When does the tail 1/r⁸ + 1/r¹² outside a hard core first bind in the s wave? Pointwise and averaged bounds

Take H = −∇² − g v(r) (ħ = 1, mass ½) in the continuum in three dimensions, with v(r) = 1/r⁸ + 1/r¹² outside a hard core at r = 1, where the wavefunction vanishes. Bound states with ℓ = 0 appear at g = g₁, g₂, …. Write the radial function at zero energy as f/r, and bound g₁ by iterating from f₀ = 1 − 1/r. Compare the start 1 − 1/r⁴, and the case of ℓ = 1.

Bounds are rounded outwards (lower ones down, upper ones up), and Temple's parameter ρ is rounded down. Errors and gaps come from the printed numbers.

Let h = Gf be the bounded solution of −h″ = v f with h(1) = 0. G has a positive kernel and eigenvalues 1/gⱼ, so g₁ lies between the extremes of f/Gf for any positive f (Collatz–Wielandt). Put fₙ₊₁ = Gfₙ.

v f₀ = 1/r⁸ − 1/r⁹ + 1/r¹² − 1/r¹³
f₁ = 23/3080 − 1/(42r⁶) + 1/(56r⁷) − 1/(110r¹⁰) + 1/(132r¹¹)
f₀/f₁ has an interior minimum just above 38.4 at r ≈ 1.05, and has its maximum 1/(23/3080) = 3080/23 ≈ 133.91 at r = ∞. Then f₂, f₃ and f₄ are found in the same way, but not written out.

G is symmetric, so aᵢ₊ⱼ = ∫₁^∞ v fᵢ fⱼ dr depends only on i + j, and each aₖ/aₖ₊₁ is a Rayleigh quotient above g₁.
a₀ = 1/7 − 1/4 + 1/9 + 1/11 − 1/6 + 1/13 = 185/36036 ≈ 0.005133755
a₁ ≈ 0.000106275476, a₀/a₁ ≈ 48.30611
a₂ ≈ 2.27346619×10⁻⁶, a₁/a₂ ≈ 46.74601
a₃ ≈ 4.89143955×10⁻⁸, a₂/a₃ ≈ 46.47847
a₄ ≈ 1.05361474×10⁻⁹, a₃/a₄ ≈ 46.42531

Temple's inequality needs a number ρ ≤ g₂. Here Tr G = ∫₁^∞ r v (1 − 1/r) dr = 38/1155 ≈ 0.032900, so g₁ ≤ a₁/a₂ ≤ 46.75 gives g₂ ≥ 1/(38/1155 − 1/46.75) ≥ 86.8. With ρ = 86.8, g₁ ≥ (ρaₖ₊₁ − aₖ)/(ρaₖ₊₂ − aₖ₊₁) if the numerator is positive, and k = 0 gives about 0.00409096/0.0000910614. The row for fₙ gives the extremes of fₙ₋₁/fₙ, and then Temple's lower and Rayleigh's upper bound from the unrounded moments up to a₂ₙ, each pair with its relative gap.

iterate | least ratio | greatest | gap/g₁ | Temple | Rayleigh | gap/g₁
f₁ | 38.4 | 134.0 | 206% | 44.9 | 46.75 | 4.0%
f₂ | 43.9 | 50.5 | 14% | 46.364 | 46.426 | 0.13%
f₃ | 45.78 | 47.07 | 2.8% | 46.4091 | 46.41183 | 0.0059%
f₄ | 46.26 | 46.55 | 0.62% | 46.411083 | 46.411210 | 0.00027%

A validated node count gives 46.4111795 < g₁ < 46.4111796, and g₂ ≈ 214.7. Measured from the middle of that interval, the last step divided the least ratio's error by 4.2 and Rayleigh's by 21. Knowing g₂ ≥ 214 would raise Temple's bound at f₂ to 46.41058, and cut its error from 0.10% to 0.0013%.

Starting instead from f₀ = 1 − 1/r⁴:
v f₀ = 1/r⁸ − 1/r¹⁶
f₁ = 2/105 − 1/(42r⁶) + 1/(210r¹⁴)
f₀/f₁ has an interior minimum just above 45.2 at r ≈ 1.2, and has its maximum, from the slopes, 4/(8/105) = 105/2 = 52.5 at r = 1. Then f₂ is found in the same way, but not written out.
a₀ = 1/7 − 1/11 − 1/15 + 1/19 = 832/21945 ≈ 0.03791296
a₁ = 2/735 − 1/546 − 2/1575 + 1/735 − 1/6090 = 3392/4156425 ≈ 0.0008160859, a₀/a₁ = 514605/11077 ≈ 46.45707
a₂ ≈ 0.000017581753, a₁/a₂ ≈ 46.41664
So a₁/a₂ gives g₁ ≤ 46.4167, an error of 0.012% instead of 0.73%, and f₁/f₂ lies between 46.24 and 46.94, a gap of 1.5% instead of 14%.

For ℓ = 1, the radial function is f/r², −h″ + 2h′/r = v f with h(1) = 0, and aᵢ₊ⱼ = ∫₁^∞ v fᵢ fⱼ dr/r². From f₀ = 1 − 1/r:
v f₀ = 1/r⁸ − 1/r⁹ + 1/r¹² − 1/r¹³
f₁ = 734/135135 − 1/(54r⁶) + 1/(70r⁷) − 1/(130r¹⁰) + 1/(154r¹¹)
f₀/f₁ has an interior minimum just above 56.1 at r ≈ 1.09, and has its maximum 1/(734/135135) = 135135/734 ≈ 184.11 at r = ∞. Then f₂ is found in the same way, but not written out.
a₀ = 1/9 − 1/5 + 1/11 + 1/13 − 1/7 + 1/15 = 124/45045 ≈ 0.002752803
a₁ ≈ 0.0000429413195, a₀/a₁ ≈ 64.10615
a₂ ≈ 6.81939305×10⁻⁷, a₁/a₂ ≈ 62.96942
a₃ ≈ 1.08684357×10⁻⁸, a₂/a₃ ≈ 62.74494
a₄ ≈ 1.73356299×10⁻¹⁰, a₃/a₄ ≈ 62.69421
Tr G = 46/1755 ≈ 0.026211 and g₁ ≤ a₁/a₂ ≤ 62.97 allow ρ = 96.8. Temple's quotient at f₂ is about (3.70125×10⁻⁷)/(5.91245×10⁻⁹), so the moments give 62.600 ≤ g₁ ≤ 62.695, while f₁/f₂ lies between 60.3 and 68.6. These gaps are 0.15% and 13% of the node count's g₁ ≈ 62.68.